Temple and Schur bounds for Fe₄ as a butterfly

All 4 sites are Fe³⁺ (s = 5/2). H = Σ J Sᵢ·Sⱼ over 5 bonds (model values, cm⁻¹):
J = 60 on 1–2
J = 35 on 1–4, 2–3, 2–4
J = 30 on 1–3
Bound E(S), the lowest energy of total spin S, and find the ground state's spin.

Bounds are rounded outwards (lower ones down, upper ones up), and the squared elements w and the terms of Schur's sum are rounded up. Errors and differences come from the printed numbers.

With S(…) summing spins, H is H₀ = 60 S₁·S₂ + 35 S(1,2)·S(3,4) plus V = −5 S₁·S₃. If S(1,2) and S(3,4) have spins a and b, H₀ has Kambe's levels ε = 12.5 a(a+1) − 17.5 b(b+1) + 17.5 S(S+1) − 525. Also −5 S₁·S₃ ≥ −5×(5/2)×(5/2) = −31.25.

By Weyl, a sector's nth level is at least its nth ε − 31.25; ρ is this bound for n = 2. Its first Kambe state has ⟨H⟩ = η ≥ E, where each bond of V adds J × projection factors × the dot product of the groups it joins. V's squared elements w to other states follow from 6j symbols, and only nonzero ones are listed. Temple gives E ≥ η − Σw/(ρ − η) if η < ρ. The Schur complement gives E ≥ L if L < ρ and Σ w/(ε − 31.25 − L) ≤ η − L.

S = 2, 21 multiplets: (a, b) = (3, 5) at ε = −795, (2, 4) at −695, (4, 5) at −695, (3, 4) at −620, …
  η = −795 − 5×(1/2)×(1/2)×(−18) = −772.5, and ρ = −726.25.
  To (2, 4) at −695: w = 5²×495/112 < 110.5
  To (4, 5) at −695: w = 5²×5/3 < 41.67
  To (3, 4) at −620: w = 5²×11/24 < 11.46
  To (4, 4) at −520: w = 5²×5/378 < 0.3307
  Temple: E ≥ −772.5 − 163.9607/46.25 ≥ −776.05.
  Schur: L = −775.68 works, as 110.5/49.43 + 41.67/49.43 + 11.46/124.43 + 0.3307/224.43 ≤ 2.236 + 0.844 + 0.093 + 0.002 = 3.175 ≤ 3.18.

S = 3, 24 multiplets: (a, b) = (2, 5) at ε = −765, (3, 5) at −690, (1, 4) at −640, (2, 4) at −590, …
  η = −765 − 5×(1/2)×(1/2)×(−12) = −750, and ρ = −721.25.
  To (3, 5) at −690: w = 5²×243/56 < 108.5
  To (1, 4) at −640: w = 5²×44/9 < 122.3
  To (2, 4) at −590: w = 5²×11/24 < 11.46
  To (3, 4) at −515: w = 5²×9/112 < 2.009
  Temple: E ≥ −750 − 244.269/28.75 ≥ −758.50.
  Schur: L = −754.8 works, as 108.5/33.55 + 122.3/83.55 + 11.46/133.55 + 2.009/208.55 ≤ 3.234 + 1.464 + 0.086 + 0.01 = 4.794 ≤ 4.8.

S = 1, 15 multiplets: (a, b) = (4, 5) at ε = −765, (3, 4) at −690, (5, 5) at −640, (2, 3) at −625, …
  η = −765 − 5×(1/2)×(1/2)×(−24) = −735, and ρ = −721.25.
  To (3, 4) at −690: w = 5²×275/81 < 84.88
  To (5, 5) at −640: w = 5²×3/8 = 9.375
  To (4, 4) at −590: w = 5²×11/36 < 7.639
  To (5, 4) at −465: w = 5²×1/1296 < 0.0193
  Temple: E ≥ −735 − 101.9133/13.75 ≥ −742.42.
  Schur: L = −739.79 works, as 84.88/18.54 + 9.375/68.54 + 7.639/118.54 + 0.0193/243.54 ≤ 4.579 + 0.137 + 0.065 + 0.001 = 4.782 ≤ 4.79.

Diagonalization certifies −774.25393 ≤ E(2) ≤ −774.25392. Errors from that upper end, relative to η − E ≈ −772.5 + 774.25392 = 1.75392, with Schur and Ritz keeping the lowest Kambe states exactly:
  Weyl: ≥ −826.25 (2965%)
  Temple: ≥ −776.05 (102%)
  1 state: ≥ −775.68 (81%), ≤ −772.5 (100%)
  3 states: ≥ −774.309 (3.1%), ≤ −774.09 (9.3%)
  5 states: ≥ −774.2550 (0.062%), ≤ −774.2492 (0.27%)
  9 states: ≥ −774.25394 (<0.01%), ≤ −774.25387 (<0.01%)

For other spins Weyl gives E(0) ≥ −706.25 from (5, 5), E(4) ≥ −706.25 from (1, 5), E(5) ≥ −556.25 from (0, 5), and no less for the rest. So S = 2 is lowest, by between −754.8 + 774.25392 = 19.45392 and −750 + 774.25393 = 24.25393 cm⁻¹.